Order of two Bloch levels at Γ in a rhombohedral lattice with space group R3̄c

A particle in the infinite continuum has H = −∇² + V, with

V = 0.5 C₁ − 0.5 C₂ + 0.4 C₃
C₁ = cos(x − 2z) + cos(y + 2z) + cos(x − y + 2z)
C₂ = cos(2x − y) + cos(x − 2y) + cos(x + y)
C₃ = [sin(2x − y) − sin(x − 2y) − sin(x + y)] sin 3z

The coordinates are the phases bᵢ·r of the conventional cell's reciprocal basis, so ∇² = ∂x² + ∂x∂y + ∂y² + 0.25∂z², with energies in units of ħ²b₁²/2m. Reciprocal vectors G = (h, j, l) have integer entries with j + l − h divisible by 3, and |G|² = h² + hj + j² + 0.25l².

At Bloch vector k = (0, 0, 0), sector A is odd under (x, y, z) → (−x, −x + y, −z + π) and (−x + y, y, z + π). Sector B is even under (−x, −x + y, −z + π), and odd under (−x + y, y, z + π). Bound their lowest levels, E_A and E_B, and Δ = E_B − E_A.

Bounds are rounded outwards (lower ones down, upper ones up). Percentages, and bounds on Δ for this V, come from the printed numbers.

Term by term V ≥ −(0.5×3 + 0.5×3 + 0.4×3) = −4.2, and subdividing the cell proves V ≥ v = −3.01.

Sector A has symmetrized waves of kinetic energy 1.25, 2.25, 4.25, …, of which nine are needed.

function | kinetic energy t | mean square
f₁ = cos(x + z) + cos(y − z) + cos(x − y − z) | 1.25 | 3/2
f₂ = cos 3z | 2.25 | 1/2
f₃ = cos(2x − z) + cos(2y + z) + cos(2x − 2y + z) | 4.25 | 3/2
f₄ = [cos(2x − y) + cos(x − 2y) + cos(x + y)] cos 3z | 5.25 | 3/4
f₅ = cos(3x − 2y − z) + cos(3x − y + z) + cos(2x − 3y − z) + cos(2x + y + z) + cos(x − 3y + z) + cos(x + 2y − z) | 7.25 | 3
f₆ = cos(x − 5z) + cos(y + 5z) + cos(x − y + 5z) | 7.25 | 3/2
f₇ = cos(3x − 2y + 2z) − cos(3x − y − 2z) − cos(2x − 3y + 2z) + cos(2x + y − 2z) + cos(x − 3y − 2z) − cos(x + 2y + 2z) | 8 | 3
f₈ = cos(3x − 2y − 4z) − cos(3x − y + 4z) − cos(2x − 3y − 4z) + cos(2x + y + 4z) + cos(x − 3y + 4z) − cos(x + 2y − 4z) | 11 | 3
f₉ = [sin(2x − y) − sin(x − 2y) − sin(x + y)] sin 6z | 12 | 3/4

C₁f₁ = f₁ + (3/2) f₂ + (1/2) f₃ + f₄
C₂f₁ = f₁ + f₃ + (1/2) f₅
C₃f₁ = −(1/4) f₇ + (1/4) f₈
Vf₁ = 0.75 f₂ − 0.25 f₃ + 0.5 f₄ − 0.25 f₅ − 0.1 f₇ + 0.1 f₈
C₁f₂ = (1/2) f₁ + (1/2) f₆
C₂f₂ = f₄
C₃f₂ = (1/2) f₉
Vf₂ = 0.25 f₁ − 0.5 f₄ + 0.25 f₆ + 0.2 f₉

So f₁ has energy θ = 1.25, and squared couplings (after normalization) w₂ = 0.75²/3 = 0.1875, w₃ = 0.25² = 0.0625, w₄ = 0.5²/2 = 0.125, w₅ = 0.25²×2 = 0.125, w₇ = 0.1²×2 = 0.02 and w₈ = 0.1²×2 = 0.02. Orthogonal to f₁ and f₂, H ≥ t + v ≥ 4.25 − 3.01 = 1.24. So E = 0.72 is a lower bound if the Schur complement of H − E on f₁ and f₂ is nonnegative. Each other function lowers that by at most the product of its couplings over t + v − E, which leaves 3/2 × [[a, b], [b, c]], with
a = 0.53 − 0.0625/0.52 − 0.125/1.52 − 0.125/3.52 − 0.02/4.27 − 0.02/7.27 ≥ 0.284
c = 0.51 − 0.125/1.52 − 0.0625/3.52 − 0.02/8.27 ≥ 0.407
|b| = |0.25 + 0.125/1.52| ≤ 0.333
As a > 0 and ac ≥ b², E_A ≥ 0.72. From above, f₁ + u f₂ has energy (1.25 + 0.5 u + 0.75 u²)/(1 + (1/3) u²), and u = −0.65 gives E_A ≤ 1.09.

Sector B starts at t = 1.25, 2.25, 3, …, of which ten are needed.

function | t | mean square
g₁ = sin(x + z) − sin(y − z) − sin(x − y − z) | 1.25 | 3/2
g₂ = sin 3z | 2.25 | 1/2
g₃ = sin(2x − y) − sin(x − 2y) − sin(x + y) | 3 | 3/2
g₄ = sin(2x − z) − sin(2y + z) − sin(2x − 2y + z) | 4.25 | 3/2
g₅ = [cos(2x − y) + cos(x − 2y) + cos(x + y)] sin 3z | 5.25 | 3/4
g₆ = sin(3x − 2y − z) − sin(3x − y + z) + sin(2x − 3y − z) − sin(2x + y + z) − sin(x − 3y + z) + sin(x + 2y − z) | 7.25 | 3
g₇ = sin(x − 5z) − sin(y + 5z) − sin(x − y + 5z) | 7.25 | 3/2
g₈ = sin(3x − 2y + 2z) + sin(3x − y − 2z) − sin(2x − 3y + 2z) − sin(2x + y − 2z) − sin(x − 3y − 2z) − sin(x + 2y + 2z) | 8 | 3
g₉ = sin(3x − 2y − 4z) + sin(3x − y + 4z) − sin(2x − 3y − 4z) − sin(2x + y + 4z) − sin(x − 3y + 4z) − sin(x + 2y − 4z) | 11 | 3
g₁₀ = [sin(2x − y) − sin(x − 2y) − sin(x + y)] cos 6z | 12 | 3/4

C₁g₁ = −g₁ + (3/2) g₂ + (1/2) g₄ + g₅
C₂g₁ = g₁ − g₄ − (1/2) g₆
C₃g₁ = (1/4) g₈ − (1/4) g₉
Vg₁ = −g₁ + 0.75 g₂ + 0.75 g₄ + 0.5 g₅ + 0.25 g₆ + 0.1 g₈ − 0.1 g₉
C₁g₂ = (1/2) g₁ − (1/2) g₇
C₂g₂ = g₅
C₃g₂ = (1/2) g₃ − (1/2) g₁₀
Vg₂ = 0.25 g₁ + 0.2 g₃ − 0.5 g₅ − 0.25 g₇ − 0.2 g₁₀

Here θ = 1.25 − 1 = 0.25, and w₂ = 0.75²/3 = 0.1875, w₄ = 0.75² = 0.5625, w₅ = 0.5²/2 = 0.125, w₆ = 0.25²×2 = 0.125, w₈ = 0.1²×2 = 0.02 and w₉ = 0.1²×2 = 0.02. Keeping g₁ and g₂, with E = −0.33 below 3 − 3.01:
a = 0.58 − 0.5625/1.57 − 0.125/2.57 − 0.125/4.57 − 0.02/5.32 − 0.02/8.32 ≥ 0.139
c = 0.86 − 0.04/0.32 − 0.125/2.57 − 0.0625/4.57 − 0.02/9.32 ≥ 0.67
|b| = |0.25 + 0.125/2.57| ≤ 0.299
As a > 0 and ac ≥ b², E_B ≥ −0.33. From above, g₁ + u g₂ has energy (0.25 + 0.5 u + 0.75 u²)/(1 + (1/3) u²), and u = −0.36 gives E_B ≤ 0.17.

So far −1.42 ≤ Δ ≤ −0.55, which already puts B lower. Now let P project on a sector's n functions of least kinetic energy, listed above or not. Ritz's upper bound ignores the rest. Schur's lower bound keeps the couplings to them, but lowers V to −3.01 among them. Aronszajn's lowers W = V + 3.01 ≥ 0 to WP(PWP)⁻¹PW, and also bounds the second level, which Temple's inequality needs.

sector | n | Ritz (upper) | Schur | Aronszajn | Temple | (upper − best lower)/splitting | time
A | 1 | 1.25 | −0.86 | −0.80 | no bound | 202% | 4 ms
A | 3 | 1.08 | 0.77 | 0.82 | 0.57 | 26% | 4 ms
A | 7 | 0.9512 | 0.9454 | 0.9456 | 0.9193 | 0.55% | 4 ms
A | 16 | 0.94728 | 0.94679 | 0.94680 | 0.94322 | 0.047% | 5 ms
A | 36 | 0.94689200 | 0.94689147 | 0.94689147 | 0.94688193 | 5.2×10⁻⁵% | 7 ms
B | 1 | 0.25 | −0.97 | −0.85 | no bound | 108% | 4 ms
B | 3 | 0.16 | −0.31 | −0.23 | −0.53 | 38% | 4 ms
B | 7 | −0.0645 | −0.0717 | −0.0715 | −0.0895 | 0.69% | 5 ms
B | 17 | −0.06946 | −0.06996 | −0.06994 | −0.07226 | 0.047% | 6 ms
B | 38 | −0.06986459 | −0.06986541 | −0.06986540 | −0.06987444 | 8.0×10⁻⁵% | 8 ms

Hence −1.01675740 ≤ Δ ≤ −1.01675606, and B is lower. Among all the levels at this k (uncertified), E_A is band 3 and E_B is band 2.

First-order perturbation theory gives Δ = −1. Second order gives 1.25 − 0.1875/1 − 0.0625/3 − 0.125/4 − 0.125/6 − 0.02/6.75 − 0.02/9.75 ≈ 0.985 for A, which is provably too high, by about 3.7% of |Δ|. For B it gives 0.25 − 0.1875/1 − 0.5625/3 − 0.125/4 − 0.125/6 − 0.02/6.75 − 0.02/9.75 ≈ −0.182, which is provably too low, by about 11% of |Δ|.

By Hellmann–Feynman, ⟨C⟩ is a level's slope in that term's amplitude. The means in the converged states are uncertified, and the last column is proved.

term | mean in f₁ | in state A | in g₁ | in state B | Δ without the term
C₁ | 1 | 0.01 | −1 | −1.66 | [−0.000001, 0.000001]
C₂ | 1 | 1.24 | 1 | 1.46 | [−0.867, −0.866]
C₃ | 0 | −0.02 | 0 | −0.02 | [−1.02, −1.01]